# Decoupling the two spins with squares of Cholesky vectors: one C–O σ and one π bond of FeH(CO)₃⁺ with its C7–O8 bond stretched to 1.30 Å

FeH(CO)₃⁺, tetrahedral at the metal, with its C7–O8 bond stretched from 1.15 to 1.30 Å. We keep 4 electrons in 4 localized RHF/6-31G orbitals, and freeze the other 64. Filled in the mean field: 1 = σ(C7–O8), 2 = π(C7–O8). Empty: 3 = π*(C7–O8), 4 = σ*(C7–O8). The exchange integrals (pq|pq) listed below are rounded up, to keep the repulsion positive.

H = Σ h_pq E_pq + ½ Σ (pq|rs) (E_pq E_rs − δ_qr E_ps), where E_pq = a†_p↑ a_q↑ + a†_p↓ a_q↓. It is defined by these rounded integrals, in millihartree, with h_pq = h_qp and (pq|rs) = (qp|rs) = (rs|pq). Any others are zero.
h11 = −3476, h22 = −2605, h33 = −1970, h44 = −2049, h12 = 8, h13 = 13, h14 = 289, h23 = 257, h24 = −8, h34 = −30
(11|11) = 856, (11|22) = 624, (11|33) = 527, (11|44) = 737, (22|22) = 623, (22|33) = 472, (22|44) = 574, (33|33) = 519, (33|44) = 526, (44|44) = 690
(12|12) = 65, (13|13) = 24, (14|14) = 185, (23|23) = 138, (24|24) = 30, (34|34) = 38
(11|12) = −3, (11|13) = −5, (11|14) = −85, (11|23) = −65, (11|24) = 6, (11|34) = 9, (22|12) = −6, (22|13) = −1, (22|14) = −110, (22|23) = −128, (22|24) = 3, (22|34) = 10, (33|12) = 4, (33|13) = 2, (33|14) = 28, (33|23) = 29, (33|24) = 3, (33|34) = 5, (44|13) = −4, (44|14) = −51, (44|23) = −42, (44|24) = 3, (44|34) = 7
(12|13) = −1, (12|14) = 6, (12|23) = 7, (12|24) = −15, (12|34) = 40, (13|14) = 3, (13|23) = 4, (13|24) = 24, (13|34) = 11, (14|23) = 122, (14|24) = 2, (14|34) = −6, (23|24) = 3, (23|34) = −4, (24|34) = 1

Proved bounds are rounded outwards, and the gaps between them come from the printed numbers. Means, estimates and other approximate numbers below are rounded one at a time, so a list of them can miss its exact total in the last digit, and one that shows as zero may just be small. The bounds and gains that are used to compare choices come from unrounded coefficients, so a proof with rounded ones can differ from them. Choices that are combined are tuned again together, so their gains do not simply add.

The aim is to bound the lowest energy E of 4 electrons from below. Every level has a state with two electrons of each spin. One spin then has 6 states, against 36 for both together. So the plan is to pay for the repulsion between opposite spins with squares, and to solve what is left for each spin exactly.

## A trial state

H is small enough to diagonalize numerically, so we use the ground state and its energy to choose a short trial state, allowing up to seven configurations and 26 determinants in all. For an upper bound, mix these configurations, where |2↑↓0⟩ means a†_1↑ a†_1↓ a†_2↑ a†_3↓ acting on the vacuum, and so on:
φ1 = |2200⟩
φ2 = |↑↑↓↓⟩ − 2|↑↓↑↓⟩ + |↑↓↓↑⟩ + |↓↑↑↓⟩ − 2|↓↑↓↑⟩ + |↓↓↑↑⟩
φ3 = |2020⟩
φ4 = |0202⟩
φ5 = |2↑↓0⟩ − |2↓↑0⟩
φ6 = |↑02↓⟩ − |↓02↑⟩
φ7 = |0022⟩
The determinant |2200⟩ has the energy −2·3476 − 2·2605 + 856 + 623 + 4·624 − 2·65 = −8317. By the Slater–Condon rules, the lower triangle of ⟨φi|H + 8317|φj⟩ is
φ1: 0
φ2: 732, 22032
φ3: 138, 492, 860
φ4: 185, 492, 0, 2558
φ5: 0, 822, 314, 0, 938
φ6: 0, 1068, 498, 0, 440, 4674
φ7: 0, 732, 185, 138, 0, 566, 3516
Take ψ = 200 φ1 − 6 φ2 − 34 φ3 − 13 φ4 + 13 φ5 + 3 φ6 + 3 φ7. Then ⟨ψ|H + 8317|ψ⟩ = −2442462 and ⟨ψ|ψ⟩ = 42122, so E ≤ −8317 − 2442462/42122 ≤ −8374.9.

## The repulsion between the spins

For one spin, let δn1 be the occupation of orbital 1 less its value in φ1, let T12 = a†_1 a_2 + a†_2 a_1, and so on, and let X_pq be δn_p for p = q and T_pq for p < q. Then
H = −2727 + H↑ + H↓ + C, with C = Σ (pq|rs) X_pq↑ X_rs↓.
Here H↑ has all the terms that act only on up electrons, along with the mean field of the down electrons in φ1, and likewise H↓. Eliminate δn4, since the δn add up to zero, and factorize C by Cholesky's method, each time taking the largest remaining diagonal element among the T that excite φ1. With the vectors rounded, and their weights lowered to keep the rest positive,
C = 183 L1↑ L1↓ + 57 L2↑ L2↓ + 29 L3↑ L3↓ + 5 L4↑ L4↓ + C′
L1 = T14 − 0.18 δn1 − 0.32 δn2 + 0.43 δn3 + 0.03 T12 + 0.02 T13 + 0.66 T23 + 0.01 T24 − 0.03 T34
L2 = T23 − 0.02 δn1 − 0.81 δn2 + 0.33 δn3 + 0.06 T12 + 0.03 T13 + 0.02 T14 + 0.03 T24 − 0.01 T34
L3 = T24 + 0.11 δn1 + 0.07 δn2 − 0.05 δn3 − 0.51 T12 + 0.8 T13 + 0.04 T34
L4 = T13 − 0.54 δn1 + 0.74 δn2 + 0.94 δn3 + 2 T12 − 0.13 T14 − 0.02 T23 + 0.13 T24 + 1.92 T34
Exact elimination shows that the matrix of C′ is positive too, so C′ is a sum of more such terms.

## The plain squares

The square (L↑ + L↓)² shows that L↑ L↓ ≥ −½ L↑² − ½ L↓². Using this for every term cancels the repulsion within each spin too, and leaves each spin the one-electron operator
F = −2983.5 − 1081 δn1 − 539 δn2 − 331.5 δn3 + 101.5 δn4 − 8.5 T12 + 2 T13 − 31 T14 − 79.5 T23 + 6 T24 − T34
Its lowest eigenvalue, rounded down and checked in exact arithmetic, gives Onsager's bound, E ≥ −2727 − 2·3011.4 = −8749.8, which is about 374.9 below the upper bound. In φ1, each T_ia from a filled to an empty orbital has ⟨T_ia²⟩ = 1, so these squares have the mean Σ (ia|ia) = 24 + 185 + 138 + 30 = 377.

## Squares that nearly vanish

Let A be the anti-Hermitian partner of L, with a†_i a_a − a†_a a_i in place of each such T_ia, and no other terms. Then L + A annihilates φ1. For any w > 0 and any y,
w |L↑ + y A↑ + L↓/4w|² = ½ L↑ L↓ + w |L↑ + y A↑|² + L↓²/16w,
where |B|² = B†B, and the same square with the spins exchanged pays for the other half. The plain square has w = ¼ and y = 0. With y near 1, a larger w lowers φ1 less, but lowers the state that L excites more. Suppose that L has the weight K, and that the state excited by its first T lies Δ above φ1 in F. If nothing else mattered, the best values would be w = √(Δ² + K²)/4K and y = Δ/√(Δ² + K²), and would raise the bound by K + Δ − √(Δ² + K²).

That estimate takes each vector alone, and ignores all other states and terms. The last column is what each really adds to those above it, with every w and y tuned (computed, not proved).

| vector | K | Δ | estimated w | estimated gain | computed gain |
| --- | --- | --- | --- | --- | --- |
| L1 | 183 | 1182.5 | 1.6 | 168.9 | 176.4 |
| L2 | 57 | 207.5 | 0.9 | 49.3 | 29.6 |
| L3 | 29 | 640.5 | 5.5 | 28.3 | 41.1 |
| L4 | 5 | 749.5 | 37.5 | 5.0 | 0.1 |

Treat L1, L2 and L3, and keep the plain squares for the rest. Each spin is then left with the matrix F − Σ K (w |L + y A|² + L²/16w − ½ L²). Rounding can spoil the best w and y, so for a proof we tune them three times, with different safety margins, and keep the best rounded set.
Tuning gives (w, y) = (0.37, 0.87) for L1, (w, y) = (0.29, 0.81) for L2 and (w, y) = (1.4, 1.26) for L3. With one spin's occupations written in a row, the diagonal elements of its matrix are then about
1100: −2865, 1010: −2843, 0110: −2358, 1001: −2539, 0101: −1943, 0011: −2211
Its lowest eigenvector has a weight of about 0.63 on the mean field, and its lowest eigenvalue is at least −2887.9. So E ≥ −2727 − 2·2887.9 = −8502.8.

The lower bound is at most 127.9 below the upper bound. Evaluating each nonnegative part in ψ shows where that slack lies.

| part | slack |
| --- | --- |
| the squares for L1 | 37.1 |
| the squares for L2 | 17.1 |
| the squares for L3 | 8.5 |
| the plain squares for the rest of C | 11.5 |
| each spin's matrix, above its lowest eigenvalue | 53.6 |
| rounding of the total and of the rows above | 0.1 |

## Recentring

Each spin can now move away from the mean field without paying for the repulsion between the two spins' displacements. To make it pay, measure each X from a new centre x. Then
C = Σ (pq|rs) [(X↑ − x)_pq (X↓ − x)_rs + x_pq (X↑ + X↓ − x)_rs].
Treat the first term as before, with the same A, and give each spin its own linear term and half of the constant. The best centres are the means of the X in the lowest state, or mixture of states, that results.

In the present eigenvector, the largest means are about −0.37 for δn2, 0.37 for δn3 and 0.96 for T23. With every vector treated, and the centres tuned to suit, going back to the plain square would lose about 3.3 for L4 (computed, not proved). So treat the same vectors as before. For that choice, a numerical search leads to the centres −0.13 for δn2, 0.13 for δn3, 0.01 for T13, −0.03 for T14 and −0.02 for T23.
Tuning gives (w, y) = (0.49, 0.84) for L1, (w, y) = (0.34, 0.74) for L2 and (w, y) = (1.43, 1.08) for L3. With one spin's occupations written in a row, the diagonal elements of its matrix are then about
1100: −2853, 1010: −2838, 0110: −2317, 1001: −2493, 0101: −1991, 0011: −2219
Its lowest eigenvector has a weight of about 0.95 on the mean field, and its lowest eigenvalue is at least −2853.9. So E ≥ −2727 − 2·2853.9 = −8434.8.

The lower bound is at most 59.9 below the upper bound. Evaluating each nonnegative part in ψ shows where that slack lies.

| part | slack |
| --- | --- |
| the squares for L1 | 21.2 |
| the squares for L2 | 12.9 |
| the squares for L3 | 4.1 |
| the plain squares for the rest of C | 11.6 |
| each spin's matrix, above its lowest eigenvalue | 10.0 |
| rounding of the total and of the rows above | 0.1 |

## Result

So −8434.8 ≤ E ≤ −8374.9 is proved for this Hamiltonian. The window is 59.9 millihartree wide, against the 57.9 by which the upper bound lies below the mean-field determinant. Diagonalizing in floating point gives E ≈ −8376.3, which isn't part of the proof.

# The same method for 4 electrons in 4 orbitals of FeH(CO)₃⁺ with its C7–O8 bond stretched to 1.75 Å

FeH(CO)₃⁺, tetrahedral at the metal, with its C7–O8 bond stretched from 1.15 to 1.75 Å. We keep 4 electrons in 4 localized RHF/6-31G orbitals, and freeze the other 64. Filled in the mean field: 1 = σ(C7–O8), 2 = p(O8). Empty: 3 = p(C7), 4 = σ*(C7–O8). The exchange integrals (pq|pq) listed below are rounded up, to keep the repulsion positive.

H = Σ h_pq E_pq + ½ Σ (pq|rs) (E_pq E_rs − δ_qr E_ps), where E_pq = a†_p↑ a_q↑ + a†_p↓ a_q↓. It is defined by these rounded integrals, in millihartree, with h_pq = h_qp and (pq|rs) = (qp|rs) = (rs|pq). Any others are zero.
h11 = −2297, h22 = −2258, h33 = −1660, h44 = −2099, h12 = 23, h13 = 20, h14 = 245, h23 = 128, h24 = 2, h34 = −9
(11|11) = 587, (11|22) = 444, (11|33) = 456, (11|44) = 538, (22|22) = 710, (22|33) = 320, (22|44) = 615, (33|33) = 504, (33|44) = 383, (44|44) = 680
(12|12) = 20, (13|13) = 28, (14|14) = 162, (23|23) = 59, (24|24) = 31, (34|34) = 19
(11|12) = −4, (11|13) = −6, (11|14) = 46, (11|23) = 5, (11|24) = −1, (11|34) = −5, (22|12) = −4, (22|13) = −7, (22|14) = −153, (22|23) = −128, (22|24) = 1, (22|34) = −8, (33|12) = −5, (33|13) = −4, (33|14) = 93, (33|23) = 51, (33|34) = −4, (44|12) = −4, (44|13) = −6, (44|14) = −114, (44|23) = −78, (44|34) = −8
(12|13) = 10, (12|23) = −1, (12|24) = −16, (12|34) = 14, (13|14) = 2, (13|24) = 8, (13|34) = 19, (14|23) = 79, (14|34) = 3, (23|24) = −1, (23|34) = 1, (24|34) = −6

The aim is to bound the lowest energy E of 4 electrons from below. Every level has a state with two electrons of each spin. One spin then has 6 states, against 36 for both together.

## A trial state

H is small enough to diagonalize numerically, so we use the ground state and its energy to choose a short trial state, allowing up to seven configurations and 26 determinants in all. For an upper bound, mix these configurations, where |2↑↓0⟩ means a†_1↑ a†_1↓ a†_2↑ a†_3↓ acting on the vacuum, and so on:
φ1 = |2200⟩
φ2 = |↑↑↓↓⟩ − 2|↑↓↑↓⟩ + |↑↓↓↑⟩ + |↓↑↑↓⟩ − 2|↓↑↓↑⟩ + |↓↓↑↑⟩
φ3 = |2↑↓0⟩ − |2↓↑0⟩
φ4 = |↑20↓⟩ − |↓20↑⟩
φ5 = |0202⟩
φ6 = |2020⟩
φ7 = |↑02↓⟩ − |↓02↑⟩
The determinant |2200⟩ has the energy −2·2297 − 2·2258 + 587 + 710 + 4·444 − 2·20 = −6077. By the Slater–Condon rules, the lower triangle of ⟨φi|H + 6077|φj⟩ is
φ1: 0
φ2: 474, 7080
φ3: 0, 1482, 566
φ4: 2, −498, 288, 1284
φ5: 162, 390, 0, −318, 1151
φ6: 59, 390, 358, 0, 0, 1022
φ7: 0, 672, 300, 118, 0, 916, 2392
Take ψ = 50 φ1 − 6 φ2 + 18 φ3 − 7 φ4 − 6 φ5 − 9 φ6 + 3 φ7. Then ⟨ψ|H + 6077|ψ⟩ = −342410 and ⟨ψ|ψ⟩ = 3813, so E ≤ −6077 − 342410/3813 ≤ −6166.8.

## The repulsion between the spins

For one spin, let δn1 be the occupation of orbital 1 less its value in φ1, let T12 = a†_1 a_2 + a†_2 a_1, and so on, and let X_pq be δn_p for p = q and T_pq for p < q. Then
H = −2185 + H↑ + H↓ + C, with C = Σ (pq|rs) X_pq↑ X_rs↓.
Eliminate δn4, since the δn add up to zero, and factorize C by Cholesky's method, each time taking the largest remaining diagonal element among the T that excite φ1. With the vectors rounded, and their weights lowered to keep the rest positive,
C = 160 L1↑ L1↓ + 30 L2↑ L2↓ + 25 L3↑ L3↓ + 20 L4↑ L4↓ + C′
L1 = T14 + 0.99 δn1 − 0.24 δn2 + 1.28 δn3 + 0.01 T13 + 0.49 T23 + 0.02 T34
L2 = T24 − 0.03 δn1 + 0.03 δn2 − 0.52 T12 + 0.26 T13 − 0.03 T23 − 0.19 T34
L3 = T13 − 0.05 δn1 − 0.03 δn2 + 0.54 T12 + 0.02 T14 − 0.02 T23 + 0.01 T24 + 0.79 T34
L4 = T23 + 0.26 δn1 − 1.52 δn2 + 1.39 δn3 − 0.06 T12 + 0.03 T14 − 0.02 T34
Exact elimination shows that the matrix of C′ is positive too, so C′ is a sum of more such terms.

## The plain squares

The square (L↑ + L↓)² shows that L↑ L↓ ≥ −½ L↑² − ½ L↓². Using this for every term cancels the repulsion within each spin too, and leaves each spin the one-electron operator
F = −2086 − 633.5 δn1 − 360 δn2 − 413 δn3 − 239 δn4 + 11 T12 − 2 T13 + 63.5 T14 − 81.5 T23 + T24 − 29.5 T34
Its lowest eigenvalue, rounded down and checked in exact arithmetic, gives Onsager's bound, E ≥ −2185 − 2·2210.4 = −6605.8, which is about 439.0 below the upper bound. In φ1, each T_ia from a filled to an empty orbital has ⟨T_ia²⟩ = 1, so these squares have the mean Σ (ia|ia) = 28 + 162 + 59 + 31 = 280.

## Squares that nearly vanish

The last column is what each really adds to those above it, with every w and y tuned (computed, not proved).

| vector | K | Δ | estimated w | estimated gain | computed gain |
| --- | --- | --- | --- | --- | --- |
| L1 | 160 | 394.5 | 0.7 | 128.8 | 107.3 |
| L2 | 30 | 121 | 1.0 | 26.3 | 0.6 |
| L3 | 25 | 220.5 | 2.2 | 23.6 | 0.6 |
| L4 | 20 | −53 | no room | no room | 0.9 |

Treat L1, and keep the plain squares for the rest.
Tuning gives (w, y) = (0.3, 0.82) for L1. With one spin's occupations written in a row, the diagonal elements of its matrix are then about
1100: −2030, 1010: −2124, 0110: −1866, 1001: −1965, 0101: −1794, 0011: −1884
Its lowest eigenvector has a weight of about 0.15 on the mean field, and its lowest eigenvalue is at least −2156.7. So E ≥ −2185 − 2·2156.7 = −6498.4.

The lower bound is at most 331.6 below the upper bound.

| part | slack |
| --- | --- |
| the squares for L1 | 32.5 |
| the plain squares for the rest of C | 109.3 |
| each spin's matrix, above its lowest eigenvalue | 189.7 |
| rounding of the total and of the rows above | 0.1 |

## Recentring

Each spin can now move away from the mean field without paying for the repulsion between the two spins' displacements. To make it pay, measure each X from a new centre x.

In the present eigenvector, the largest means are about −0.84 for δn2, 0.82 for δn3 and 0.70 for T23. With every vector treated, and the centres tuned to suit, going back to the plain square would lose about 12.0 for L2, 6.6 for L3 and 7.4 for L4 (computed, not proved). So treat L2, L3 and L4 too. For that choice, a numerical search leads to the centres −0.07 for δn1, −0.3 for δn2, 0.29 for δn3, 0.08 for δn4, −0.08 for T12, −0.03 for T13, −0.38 for T14, 0.07 for T23, −0.02 for T24 and 0.17 for T34.
Tuning gives (w, y) = (0.34, 0.79) for L1, (w, y) = (0.37, 0.86) for L2, (w, y) = (0.32, 0.66) for L3 and (w, y) = (0.26, 0.55) for L4. With one spin's occupations written in a row, the diagonal elements of its matrix are then about
1100: −2025, 1010: −2016, 0110: −1827, 1001: −1939, 0101: −1831, 0011: −1837
Its lowest eigenvector has a weight of about 0.77 on the mean field, and its lowest eigenvalue is at least −2038.2. So E ≥ −2185 − 2·2038.2 = −6261.4.

The lower bound is at most 94.6 below the upper bound.

| part | slack |
| --- | --- |
| the squares for L1 | 27.2 |
| the squares for L2 | 8.6 |
| the squares for L3 | 7.2 |
| the squares for L4 | 17.9 |
| the plain squares for the rest of C | 13.3 |
| each spin's matrix, above its lowest eigenvalue | 20.4 |

## Result

So −6261.4 ≤ E ≤ −6166.8 is proved for this Hamiltonian. The window is 94.6 millihartree wide, against the 89.8 by which the upper bound lies below the mean-field determinant. Diagonalizing in floating point gives E ≈ −6176.8, which isn't part of the proof.